Which orbitals give the best lower bound from a few operators: one N–N π bond and two lone pairs of triazene with its N1–N2 bond stretched to 1.70 Å

Triazene (H₃N₃, SMILES NN=N, with its heavy atoms numbered from the left), with its N1–N2 bond stretched from 1.32 to 1.70 Å. Bond lengths in Å: N2–N3 1.22. We keep 6 electrons in 4 localized RHF/6-31G* orbitals, and freeze the other 18. Filled in the mean field: 1 = sp(N3), 2 = π(N2–N3), 3 = p(N1). Empty: 4 = π*(N2–N3).

Let a_p and b_p remove an up and a down electron from orbital p, and E_pq = a_p†a_q + b_p†b_q. Then H = Σ h_pq E_pq + ½ Σ (pq|rs) (E_pq E_rs − δ_qr E_ps) is defined by these rounded integrals, with h_pq = h_qp and (pq|rs) = (qp|rs) = (rs|pq). Any others are set to zero. That can drop small repulsion integrals, apart from their mean field, which we add to h. With that and the rounding, this H is only a model of the active space. Energies are in millihartree.
h11 = −2700, h22 = −2498, h33 = −1893, h44 = −2173, h23 = −5, h24 = 176, h34 = −76
(11|11) = 751, (11|22) = 484, (11|33) = 193, (11|44) = 490, (22|22) = 543, (22|33) = 242, (22|44) = 543, (33|33) = 626, (33|44) = 265, (44|44) = 575
(12|12) = 37, (13|13) = 2, (14|14) = 45, (23|23) = 4, (24|24) = 170, (34|34) = 19
(11|23) = −24, (11|24) = −145, (11|34) = 44, (22|23) = −4, (22|24) = −8, (22|34) = 43, (33|23) = 6, (33|24) = 41, (33|34) = −66, (44|24) = 17, (44|34) = 43
(12|13) = −6, (12|14) = −38, (13|14) = 7, (23|24) = 24, (24|34) = −5

E₀ is the lowest energy of this finite-basis H for 6 electrons with total spin 0. ⟨H⟩ is linear in the moments γ_pq = ⟨E_pq⟩ and Γ(pq|rs) = ⟨E_pq E_rs⟩ − δ_qr γ_ps, the spin-free one- and two-electron reduced density matrices (RDMs). As H is real, we can take the state to be real, with γ_pq = γ_qp and Γ(pq|rs) = Γ(rs|pq) = Γ(qp|sr). Minimizing ⟨H⟩ over all values of the moments that meet a chosen set of necessary conditions is a semidefinite program, and gives a lower bound (the variational 2-RDM method, or bootstrap).

Our operators are the excitations E_pq, the triplet excitations M_pq = √6 b_p†a_q, the singlet pairs S_pq = b_q a_p + b_p a_q, the triplet pairs T_pq = √6 a_q a_p, the hole pairs S† and T†, and c_p = √2 a_p and c†. The square roots only clear fractions. Averaging a state over all directions of its spin leaves γ and Γ unchanged, so we always do so, for trial states too. Then γ and Γ determine the averages of our operators' products. Normal ordering gives
⟨E_pq†E_rs⟩ = δ_pr γ_qs + Γ(qp|rs)
⟨M_pq†M_rs⟩ = 3δ_pr γ_qs − Γ(qp|rs) − 2Γ(qs|rp)
⟨S_pq†S_rs⟩ = Γ(pr|qs) + Γ(ps|qr)
For holes, add 2δ_pq w_rs + 2δ_rs w_pq − δ_ps w_rq − δ_rq w_ps to each Γ(pq|rs), where w = δ − γ.

The N-representability conditions that we impose are:
- Sum rules, two for the number of electrons and one for the total spin: Σ γ_pp = 6, Σ_r Γ(pq|rr) = 5γ_pq and Σ_r Γ(pr|rq) = −γ_pq.
- Box bounds: 0 ≤ γ_pp ≤ 2, 0 ≤ Γ(pp|qq) ≤ 4, and any other γ is within ±1 and Γ within ±2.
- ⟨A†A⟩ ≥ 0 for each single operator A above.
- The square O†O has ⟨O†O⟩ ≥ 0 for every real combination O of the operators in a chosen basis, so that their moment matrix ⟨A†B⟩ is positive semidefinite. It has a block for each type of operator, and the constant 1 counts as type E. Complete blocks give the P (S, T), Q (S†, T†) and G (E, M) conditions. With only two holes, Q alone would already be exact.

This H is small enough to diagonalize, so we do that first. To make a trial state, we take the main kets of the exact lowest state, and optimize and round their amplitudes. This trial state, which we don't normalize, gives an upper bound. In its kets, pq creates the singlet pair a_p†b_q† + a_q†b_p†, and pp creates a_p†b_p†.
ψ = 200|11 22 33⟩ − 43|11 33 44⟩ − 7|22 33 44⟩ − 3|11 22 34⟩ − 3|11 23 44⟩ + 3|11 24 33⟩ − 2|11 22 44⟩
Its energy is U ≈ −8710.806, and its correlation energy, counted from its first ket, is 39. The orbitals hold 2.00, 1.91, 2.00 and 0.09 electrons. By the gap we mean U minus the lower bound, and by a gain or loss a rise or fall of the lower bound. We also solve with complete blocks beforehand, and use that bound and E₀ to judge our progress and decide when to stop.

We start with an empty basis. The bound is then −11565.

A complete block is the same condition in any orbitals, but a few operators are not, and nor are the box bounds. We add up to 15 operators in these orbitals, and then start again in atom-centred orbitals that span the same space. To set that budget, we made a first run in each set of orbitals, not shown here. Each could go past 14 operators while its gap was still large, but had to stop once it had 26 or more. They added 18 and 15 respectively. We took the smallest number, but at least 14. At each step we look for single operators or small groups that would rule out the current minimizer, and shortlist them, mainly by cheap estimates that use ψ. We try each candidate by solving again, and keep the one that raises the bound most per operator. Those that we show or work through are picked afterwards: the winner, and a sample that favours large gains and violations. Choices are made before rounding, and ties or very near ties are broken arbitrarily. Gains, losses and computed bounds follow from the rounded gaps, so a very small gain or loss shows as zero. Moments, matrix entries, weights and other diagnostics are each rounded from unrounded values, so they can disagree in the last digits, or show as zero when small. Numbers are computed in floating point unless they are called proved. Proved bounds are rounded outwards, and the windows between them come from the printed numbers, as do percentages. By the minimizer we mean the optimal moments, taken near their analytic centre if they aren't unique.

In tables, O combines the new operators, and perhaps some already in the basis, so that its square has a negative average at the minimizer.

Steps 1 to 5, showing only what we keep:
step | gap | add | O | ⟨O†O⟩ | in ψ | gain
1 | 2854 | M12, M14 | M12 + M14 | −16 | <0.1 | 801
2 | 2053 | S33†, S34† | S33† − S34† | −11 | <0.1 | 578
3 | 1475 | M21 | M12 − M21 | −12 | 0.4 | 226
4 | 1249 | E23, E24, E42 | E23 + E24 + 0.7 E42 | −10 | 0.5 | 445
5 | 804 | E33 | E24 + 0.6 E33 + 0.6 E42 | −2.3 | 1.8 | 146

The dual solution is a certificate: it writes ⟨H⟩ as the bound plus nonnegative terms, such as weighted squares. A term's slack is its value in ψ, so the slacks add up to the gap and show where the bound, or ψ, falls short. In a tight certificate, an operator's square can therefore have a large weight only if the operator nearly annihilates ψ. A certificate's split into squares isn't unique, so squares that we quote in different places can come from different splits.

Step 6. The gap is 658. We try 22 candidates, and show 10.
Slack in each block or other part of the certificate, leaving out any that rounds to zero: box bounds 603, single operators 9, E 42, M 4.
Terms with most slack, taking at most one from each block: 81(2 + Γ(12|41)) has 160; 48(2 − Γ(11|23)) has 95; 45(2 + Γ(14|14)) has 87.
The off-diagonal moments that lower the minimizer's energy most, relative to ψ, are Γ(11|24) = 1.40 (0.04 in ψ; coefficient −290 in ⟨H⟩, counting every term with this moment), Γ(11|34) = −2 (−0.06 in ψ; coefficient 88 in ⟨H⟩) and Γ(11|23) = 2 (0.01 in ψ; coefficient −48 in ⟨H⟩).
add | O | ⟨O†O⟩ | in ψ | gain
1 | E24 + 0.5 E33 + 0.5 E42 − 1 | −1.0 | 0.16 | 85
E11 | E23 − 0.8 E11 + 0.6 E33 | −3.4 | 0.24 | 254
E11, E43 | E23 − 0.7 E43 − 0.6 E11 | −4.1 | 2.4 | 282
E43 | E24 − 0.7 E43 | −1.6 | 1.0 | 28
M11, M32 | M11 + M32 | −12 | <0.1 | 8
M13 | M12 + M13 | −12 | <0.1 | 46
M31 | M12 + M31 | −12 | <0.1 | 111
S11, S23, S44 | S44 − 0.9 S23 + 0.7 S11 | −14 | 3.4 | 103
S44† | S34† − 0.7 S44† | −4.5 | 1.8 | 56
T12†, T14† | T12† − T14† | −5.4 | 0 | 134
We keep E11, which counts the electrons in sp(N3). To see why E11 and E33 go together, note that E11|11 22 33⟩ = E33|11 22 33⟩. So this ket of ψ is annihilated by E11 − E33. Its square averages to 0.006 in ψ, against 4.0 for E11 alone. The new certificate has E11 in the square of E24 + 0.67 E23 + 0.51 E42 − 0.3 E11 + 0.22 E33, with weight 118, and its cross terms with E11 supply −107 of the coefficient −290 of Γ(11|24) in ⟨H⟩.

Step 7. The gap is 404. We try 22 candidates, and show 10.
(a) The minimizer has Γ(23|23) = −2 (0.00 in ψ; coefficient 4 in ⟨H⟩), γ22 = 1.85, γ33 = 2 and Γ(23|32) = −1.85. For O = E23 + E32,
⟨O†O⟩ = [γ33 + Γ(23|32)] + [γ22 + Γ(23|32)] + 2Γ(23|23) = 0.15 + 0.00 − 4.00 = −3.85, against 0.10 in ψ.
Adding E32 would constrain Γ(23|23), whose box-bound term has slack 8. It gains 30.
(b) The minimizer has Γ(12|13) = 2 (0.00 in ψ; coefficient −12 in ⟨H⟩), γ11 = 2.00, Γ(11|22) = 3.70, Γ(11|33) = 3.99, Γ(12|21) = −1.85 and Γ(13|31) = −2.00. For O = M12 + M31,
⟨O†O⟩ = [3γ22 − 2Γ(11|22) − Γ(12|21)] + [3γ11 − 2Γ(11|33) − Γ(13|31)] − 6Γ(12|13) = 0.00 + 0.02 − 12.00 = −11.98, against less than 0.1 in ψ.
Adding M31 would constrain Γ(13|14), Γ(12|13) and Γ(12|31), whose box-bound terms have slack 28 + 24 + 4 = 56. It gains 58.
(c) The minimizer has Γ(24|44) = −2 (−0.01 in ψ; coefficient 34 in ⟨H⟩), γ44 = 0.15, Γ(24|42) = 0.14 and Γ(44|44) = 0.00. For O = E24 + E44,
⟨O†O⟩ = [γ44 + Γ(24|42)] + [γ44 + Γ(44|44)] + 2Γ(24|44) = 0.29 + 0.15 − 4.00 = −3.56, against 0.26 in ψ.
Adding E44 would constrain Γ(24|44), whose box-bound term has slack 100. It gains 103.
Gains from other candidates: the constant → 10; E43 → 28; M13 → 40; S24 and S44 → 98; S11†, S23† and S44† → 229; S22† → 15; S44† → 56.
We keep E44, which counts the electrons in π*(N2–N3). The new certificate has E44 in the square of E24 + 0.39 E42 + 0.16 E33 + 0.09 E44 + …, with weight 208.

Step 8. The gap is 301. We try 22 candidates, and show 13.
Slack by part: box bounds 255, single operators 8, E 35, M 3.
Terms with most slack: 45(2 + Γ(14|14)) has 87; 19(2 + Γ(34|34)) has 38; 14(2 + Γ(13|14)) has 28.
(a) The minimizer has Γ(34|44) = 2 (0.00 in ψ; coefficient 86 in ⟨H⟩), γ44 = 0.15, Γ(34|43) = −0.15 and Γ(44|44) = 0.00. For O = E34 − E44,
⟨O†O⟩ = [γ44 + Γ(34|43)] + [γ44 + Γ(44|44)] − 2Γ(34|44) = 0.00 + 0.15 − 4.00 = −3.85, against 0.18 in ψ.
Adding E34 would constrain Γ(34|44), Γ(24|34) and Γ(11|34), whose box-bound terms have slack 24 + 20 + 4 = 48. It gains 52.
(b) The minimizer has Γ(14|14) = −2 (−0.07 in ψ; coefficient 45 in ⟨H⟩), γ11 = 2.00, Γ(11|44) = 0.29 and Γ(14|41) = −0.14. For O = M14 − 0.6 M41,
⟨O†O⟩ = [3γ44 − 2Γ(11|44) − Γ(14|41)] + 0.36[3γ11 − 2Γ(11|44) − Γ(14|41)] + 3.6Γ(14|14) = 0.01 + 2.00 − 7.20 = −5.19, against 1.8 in ψ.
Adding M41 would constrain Γ(14|14), whose box-bound term has slack 87. It gains 88.
(c) The minimizer has Γ(12|13) = 2 (0.00 in ψ; coefficient −12 in ⟨H⟩), γ22 = 1.86, Γ(11|22) = 3.70, Γ(11|33) = 3.99, Γ(12|21) = −1.85 and Γ(13|31) = −2.00. For O = M12 + M31,
⟨O†O⟩ = [3γ22 − 2Γ(11|22) − Γ(12|21)] + [3γ11 − 2Γ(11|33) − Γ(13|31)] − 6Γ(12|13) = 0.03 + 0.02 − 12.00 = −11.95, against less than 0.1 in ψ.
Adding M31 would constrain Γ(13|14), Γ(12|13) and Γ(12|31), whose box-bound terms have slack 28 + 24 + 4 = 56. It gains 59.
Gains from other candidates: the constant → 13; E12 and E31 → 24; E43 → 43; M11 and M34 → 25; M13 → 42; S11, S23 and S44 → 109; S11 and S44 → 78; S11†, S23† and S44† → 233; S23† → 17; S44† → 56.
We keep M41, which moves an electron from sp(N3) to π*(N2–N3) and flips its spin. Note that M14|22 33 44⟩ = −M41|11 22 33⟩. These kets have amplitudes −7 and 200 in ψ, so they cancel in M14 − 0.035 M41. Its square averages to 0.000003 in ψ, against 0.0070 for M14 alone. The new certificate has M41 in the square of M14 + 0.15 M21 + 0.1 M12 − 0.06 M41, with weight 121, and its cross terms with M41 supply all of the coefficient 45 of Γ(14|14) in ⟨H⟩.

Step 9. The gap is 212.6. We try 22 candidates, and show 10.
Terms with most slack: 19(2 + Γ(34|34)) has 38; 14(2 + Γ(13|14)) has 28; the square of E24 + 0.99 E23 + 0.56 E42 − 0.38 E11 + … with weight 74 has 27.
Off the diagonal, the energy is lowered most by Γ(11|34) = −2 (−0.06 in ψ; coefficient 88 in ⟨H⟩), γ24 = −0.23 (0.02 in ψ; coefficient 352 in ⟨H⟩), Γ(24|24) = −0.75 (−0.41 in ψ; coefficient 170 in ⟨H⟩) and Γ(22|34) = −0.54 (−0.06 in ψ; coefficient 86 in ⟨H⟩).
add | O | ⟨O†O⟩ | in ψ | gain
1 | E23 − 0.6 E33 + 1 | −0.81 | 0.14 | 11.8
E12, E31 | E12 − E31 | −4.0 | 0.01 | 24.0
E32 | E23 + E32 | −3.9 | 0.10 | 33.1
E34 | E34 − E44 | −3.8 | 0.18 | 52.2
M13 | M13 + M21 | −12 | 0.3 | 69.2
M31 | M12 + M31 | −12 | <0.1 | 68.9
S23, S33, S44 | S44 − 0.7 S23 + 0.5 S33 | −8.4 | 2.0 | 55.5
S34, S44 | S34 − S44 | −7.8 | 0.27 | 27.4
S11† | S11† + S33† | −8.0 | 0.01 | 32.0
S44† | S34† − 0.7 S44† | −4.3 | 1.8 | 56.1
We keep M13, which moves an electron from p(N1) to sp(N3) and flips its spin. Since M13 puts an electron into the nearly full sp(N3), it nearly annihilates ψ, and its square averages to only 0.0070 there. The new certificate has M13 in the square of M13 − 0.08 M41 + 0.07 M21 − 0.06 M14 + …, with weight 28, and its cross terms with M13 supply all of the coefficient 14 of Γ(13|14) in ⟨H⟩.

Step 10. The gap is 143.4. We try 22 candidates, and show 11.
Slack by part: box bounds 96, single operators 9, E 33, M 5.
Terms with most slack: 19(2 + Γ(34|34)) has 38; the square of E24 + 0.91 E23 + 0.54 E42 − 0.35 E11 + … with weight 82 has 26.
(a) The minimizer has Γ(23|23) = −2 (0.00 in ψ; coefficient 4 in ⟨H⟩), γ22 = 1.86, γ33 = 2 and Γ(23|32) = −1.86. For O = E23 + E32,
⟨O†O⟩ = [γ33 + Γ(23|32)] + [γ22 + Γ(23|32)] + 2Γ(23|23) = 0.14 + 0.00 − 4.00 = −3.86, against 0.10 in ψ.
Adding E32 would constrain Γ(23|23), whose box-bound term has slack 8. It gains 33.4.
(b) The minimizer has Γ(34|34) = −2 (−0.02 in ψ; coefficient 19 in ⟨H⟩), γ44 = 0.15, Γ(33|33) = 2 and Γ(44|44) = 0.01. For O = S33† + 0.7 S44†,
⟨O†O⟩ = [4 − 4γ33 + 2Γ(33|33)] + 0.49[4 − 4γ44 + 2Γ(44|44)] + 2.8Γ(34|34) = 0.00 + 1.68 − 5.60 = −3.92, against 1.8 in ψ.
Adding S44† would constrain Γ(34|34), whose box-bound term has slack 38. It gains 49.8.
Gains from other candidates: E34 → 43.1; E34 and E43 → 85.2; E43 → 30.3; M31 → 9.5; M34 and M42 → 19.9; M34 and M44 → 18.7; S33 and S44 → 34.4; S22† → 14.5; T13† and T14† → 20.2.
We keep S44†, which puts a singlet pair into π*(N2–N3). Note that S33†|11 22 44⟩ = S44†|11 22 33⟩. These kets have amplitudes −2 and 200 in ψ, so they cancel in S33† + 0.01 S44†. Its square averages to 0 in ψ, against 0.00038 for S33† alone. The new certificate has S44† in the square of S33† − 0.57 S34† + 0.018 S44†, with weight 271, and its cross terms with S44† supply all of the coefficient 19 of Γ(34|34) in ⟨H⟩.

Step 11. The gap is 93.6. We try 10 candidates, and show 8.
Slack by part: box bounds 46, single operators 9, E 34, M 5.
Terms with most slack: the square of E24 + 0.93 E23 + 0.56 E42 − 0.36 E11 + … with weight 79 has 27; 10(2 − Γ(24|34)) has 20; 4.4(2 − Γ(11|34)) has 9.
add | O | ⟨O†O⟩ | in ψ | gain
E22 | E23 + 0.8 E22 − 0.7 E33 | −2.7 | 0.22 | 5.9
E32 | E23 + E32 | −3.9 | 0.10 | 38.5
E34 | E34 − 0.9 E24 | −3.4 | 0.09 | 30.9
E43 | E24 − 0.9 E43 + 0.6 E42 | −4.1 | 1.8 | 27.3
M31 | M13 − M31 | −12 | <0.1 | 14.0
S22† | S22† + S33† | −8.0 | 0.19 | 32.7
S23† | S23† − 0.7 S44† | −3.9 | 1.8 | 27.7
S24† | S34† − 0.9 S24† | −3.6 | <0.01 | 0.8
We keep E32, which moves an electron from π(N2–N3) to p(N1). Since E32 puts an electron into the nearly full p(N1), it nearly annihilates ψ, and its square averages to only 0.0015 there. The new certificate has E32 in the square of E32 + 0.08 E24 − 0.06 E11 + …, with weight 240, and its cross terms with E32 supply 40 of the coefficient 48 of Γ(23|24) in ⟨H⟩.

With 15 operators added, the bound is −8765.9 and the gap is 55.1.

The sum-of-squares certificate for the conditions that we chose, rounded to rational numbers and verified in exact arithmetic, proves E₀ ≥ −8766.0. These are some of its main squares:
weight | operator | slack
255 | E24 + 0.33 E42 − 0.17 E11 + 0.15 E33 + … | 7
219 | S33† − 0.26 S34† + … | 0.05
108 | M14 + 0.38 M12 + 0.13 M21 − 0.07 M41 + … | 1
Note that E24|11 33 44⟩ = E42|11 22 33⟩. These kets have amplitudes −43 and 200 in ψ, so they cancel in E24 + 0.21 E42. Its square averages to 0.0014 in ψ, against 0.089 for E24 alone.

With the trial state, we have proved −8766.0 ≤ E₀ ≤ −8710.8, a window of 55.2, or 1.4 times ψ's correlation energy. Our earlier diagonalization gave E₀ ≈ −8710.83, so the lower bound is off by 55.17 and the upper by 0.03.

Now take atom-centred orbitals. In terms of the first set of orbitals χ, they are:
1 = sp(N3) ≈ χ1
2 = p(N2) ≈ 0.68χ2 + 0.12χ3 + 0.72χ4
3 = p(N3) ≈ 0.73χ2 − 0.11χ3 − 0.67χ4
4 = p(N1) ≈ 0.99χ3 − 0.16χ4
The integrals are rounded afresh, so E₀ may change a little:
h11 = −2701, h22 = −2162, h33 = −2527, h44 = −1877, h23 = −141, h24 = −41, h34 = −4
(11|11) = 751, (11|22) = 344, (11|33) = 636, (11|44) = 187, (22|22) = 740, (22|33) = 383, (22|44) = 284, (33|33) = 723, (33|44) = 199, (44|44) = 650
(12|12) = 3, (13|13) = 80, (23|23) = 7, (24|24) = 2
(11|23) = −16, (11|24) = −5, (11|34) = 3, (22|23) = −11, (22|24) = −12, (33|23) = −11, (33|24) = −5, (33|34) = 3, (44|23) = −2, (44|24) = −4, (44|34) = 4
(12|13) = −7

As before, we first diagonalize H, solve with complete blocks, and make a trial state:
ψ = 200|11 23 44⟩ + 137|11 33 44⟩ + 117|11 22 44⟩ − 40|11 22 34⟩ + 32|11 24 33⟩ − 11|22 33 44⟩ + 3|11 22 33⟩
Its energy is U ≈ −8711.112, and its correlation energy, counted from the determinant of its most occupied natural orbitals, is 39. The orbitals hold 2.00, 0.99, 1.06 and 1.96 electrons, each rounded separately.

With the same starting basis, the bound is −9254.

Steps 1 to 3, showing only what we keep:
step | gap | add | O | ⟨O†O⟩ | in ψ | gain
1 | 543 | S11†, S33† | S11† + S33† | −8.0 | 0.38 | 160
2 | 383 | c2†, c4† | c4† + 0.6 c2† | −0.84 | 0.16 | 116
3 | 267.1 | S23† | S11† − 0.8 S23† | −5.2 | 0.75 | 27.9

Step 4. The gap is 239.2. We try 22 candidates, and show 8.
Terms with most slack: the square of S22† with weight 69 has 44; 286(1 − γ23) has 33; 14(2 − Γ(22|24)) has 26.
Off the diagonal, the energy is lowered most by Γ(22|24) = 2 (0.14 in ψ; coefficient −24 in ⟨H⟩), Γ(22|23) = 2 (0.42 in ψ; coefficient −22 in ⟨H⟩), γ23 = 1 (0.88 in ψ; coefficient −282 in ⟨H⟩) and Γ(23|23) = −2 (0.27 in ψ; coefficient 7 in ⟨H⟩).
add | O | ⟨O†O⟩ | in ψ | gain
E22, E24 | E22 − E24 | −2.3 | 1.6 | 16.3
M22, M42 | M42 + 0.8 M22 | −7.6 | 0.76 | 25.0
M23, M24 | M23 + 0.8 M24 | −11 | 2.4 | 14.4
M23, M44 | M23 − M44 | −7.9 | 1.0 | 21.9
S22, S23, S33 | S22 + 0.9 S33 − 0.7 S23 | −14 | 0.4 | 97.7
S22, S24 | S22 − 0.9 S24 | −6.2 | 0.87 | 24.9
S22† | S22† + S33† | −8.0 | 2.2 | 24.0
S24† | S24† − 0.8 S23† | −6.2 | 0.56 | 13.4
We keep S22, S23 and S33. The operator S23 − S33 takes an electron from the antibonding combination of p(N2) and p(N3), φ2 − φ3 (where φ_p is orbital p), which holds only 0.14 electrons. So its square averages to only 0.17 in ψ, against 1.4 for S23 alone. The new certificate has S23 in the square of S33 − 0.86 S23 + 0.021 S22, with weight 82, and its cross terms with S23 supply −6.0 of the coefficient −22 of Γ(22|23) in ⟨H⟩.

Step 5. The gap is 141.5. We try 22 candidates, and show 12.
Slack by part: box bounds 91, single operators 30, S 6, S† 3, c† 12.
Terms with most slack: 14(2 − Γ(22|24)) has 26; the square of S22† with weight 33 has 21.
(a) The minimizer has Γ(22|24) = 2 (0.14 in ψ; coefficient −24 in ⟨H⟩) and Γ(22|34) = 2 (−0.27 in ψ; coefficient 0 in ⟨H⟩). For A = S24†, B = S22† and C = S23†,
⟨A†A⟩ = 2 − γ22 − γ44 + Γ(22|44) + Γ(24|42) = 0.48
⟨A†B⟩ = −2γ24 + 2Γ(22|24) = 3.05, ⟨B†B⟩ = 4 − 4γ22 + 2Γ(22|22) = 0
⟨A†C⟩ = −γ34 + Γ(22|34) + Γ(23|42) = 4.67, ⟨B†C⟩ = −2γ23 + 2Γ(22|23) = −1.53, ⟨C†C⟩ = 2 − γ22 − γ33 + Γ(22|33) + Γ(23|32) = 1.28
So O = A − 0.8B − 0.8C has ⟨O†O⟩ = −13, against less than 0.1 in ψ.
Adding S22† and S24† would constrain Γ(22|24), Γ(23|42), Γ(12|12) and Γ(22|34), whose box-bound terms have slack 26 + 6 + 6 + 5 = 43. They gain 92.6, and separately they gain 54.4 and 11.3.
(b) The minimizer has Γ(12|12) = −2 (−0.03 in ψ; coefficient 3 in ⟨H⟩), γ11 = 1.95, γ22 = 1.07, Γ(11|11) = 1.91 and Γ(22|22) = 0.15. For O = S11† + S22†,
⟨O†O⟩ = [4 − 4γ11 + 2Γ(11|11)] + [4 − 4γ22 + 2Γ(22|22)] + 4Γ(12|12) = 0.02 + 0.02 − 8.00 = −7.96, against 0.54 in ψ.
Adding S22† would constrain Γ(12|12), whose box-bound term has slack 6. It gains 54.4.
Gains from other candidates: E22, E24 and E34 → 43.0; E24 and E34 → 14.5; M21 and M31 → 20.5; M22 and M42 → 28.2; M23 and M24 → 12.0; M23 and M33 → 45.6; S24 → 30.1; S34 → 3.5; S34† → 3.7; T24† and T34† → 13.4.
We keep S22†, which puts a singlet pair into p(N2). The operator S22† + S23† puts an electron into the bonding combination of p(N2) and p(N3), φ2 + φ3, which already holds 1.91 electrons. So its square averages to only 0.13 in ψ, against 0.64 for S22† alone. The new certificate has S22† in the square of S22† + 0.42 S23† − 0.37 S33† + …, with weight 80, and its cross terms with S22† supply −135 of the coefficient −282 of γ23 in ⟨H⟩.

Step 6. The gap is 87.1. We try 22 candidates, and show 8.
Slack by part: box bounds 84, S 2, S† 1.
Terms with most slack: 14(2 − Γ(22|24)) has 26; 14(2 + Γ(24|43)) has 15.
Off the diagonal, the energy is lowered most by Γ(22|24) = 2 (0.14 in ψ; coefficient −24 in ⟨H⟩), Γ(12|31) = 0.28 (−0.88 in ψ; coefficient −14 in ⟨H⟩) and Γ(34|44) = −2 (−0.19 in ψ; coefficient 8 in ⟨H⟩).
add | O | ⟨O†O⟩ | in ψ | gain
E22, E24, E34 | E22 − E24 − E34 | −9.2 | 1.3 | 40.3
E22, E24, E42 | E42 − 0.9 E22 + 0.9 E24 | −8.9 | 1.1 | 27.9
M22, M42 | M42 + 0.8 M22 | −8.1 | 0.76 | 26.1
M32, M42 | M32 + M42 | −11 | 1.3 | 8.2
S24 | S22 − 0.9 S24 | −5.9 | 0.87 | 30.2
S34 | S33 + 0.9 S34 | −3.3 | 1.2 | 4.0
S24† | S24† − 0.9 S23† | −7.2 | 0.74 | 38.2
S34† | S34† + 0.9 S33† | −2.0 | 0.72 | 3.3
We keep S24†, which puts a singlet pair into p(N2) and p(N1).

Steps 7 to 10, showing only what we keep:
step | gap | add | O | ⟨O†O⟩ | in ψ | gain
7 | 48.9 | S34† | S33† − S34† | −6.1 | 0.20 | 23.1
8 | 25.76 | S44† | S24† + S44† | −8.9 | 0.03 | 9.65
9 | 16.11 | E31, E41 | E41 − 0.8 E31 | −2.6 | 0.34 | 10.66
10 | 5.45 | E21 | E21 + E31 | −0.35 | 0.19 | 2.39

With 15 operators added, the bound is −8714.17 and the gap is 3.06.

The sum-of-squares certificate for the conditions that we chose, rounded to rational numbers and verified in exact arithmetic, proves E₀ ≥ −8714.17. These are some of its main squares:
weight | operator | slack
321 | c4† + 0.22 c2† | 0.23
123 | S33† + 0.41 S23† − 0.23 S22† + … | 0.02
49 | S23 − 0.83 S33 − 0.74 S22 | 1.15

With the trial state, we have proved −8714.17 ≤ E₀ ≤ −8711.11, a window of 3.06, or 7.8% of ψ's correlation energy. Our earlier diagonalization gave E₀ ≈ −8711.114, so the lower bound is off by 3.056 and the upper by 0.004.

Each set of orbitals has its own trial state, and complete blocks would leave them gaps of 0.019 and 0.002. So to compare them, we give how far each gap is above that:
operators added, at most | localized orbitals | atom-centred orbitals
0 | 2854 | 543
3 | 2053 | 383
6 | 1249 | 239.2
9 | 658 | 87.1
12 | 212.6 | 16.11
15 | 55.1 | 3.06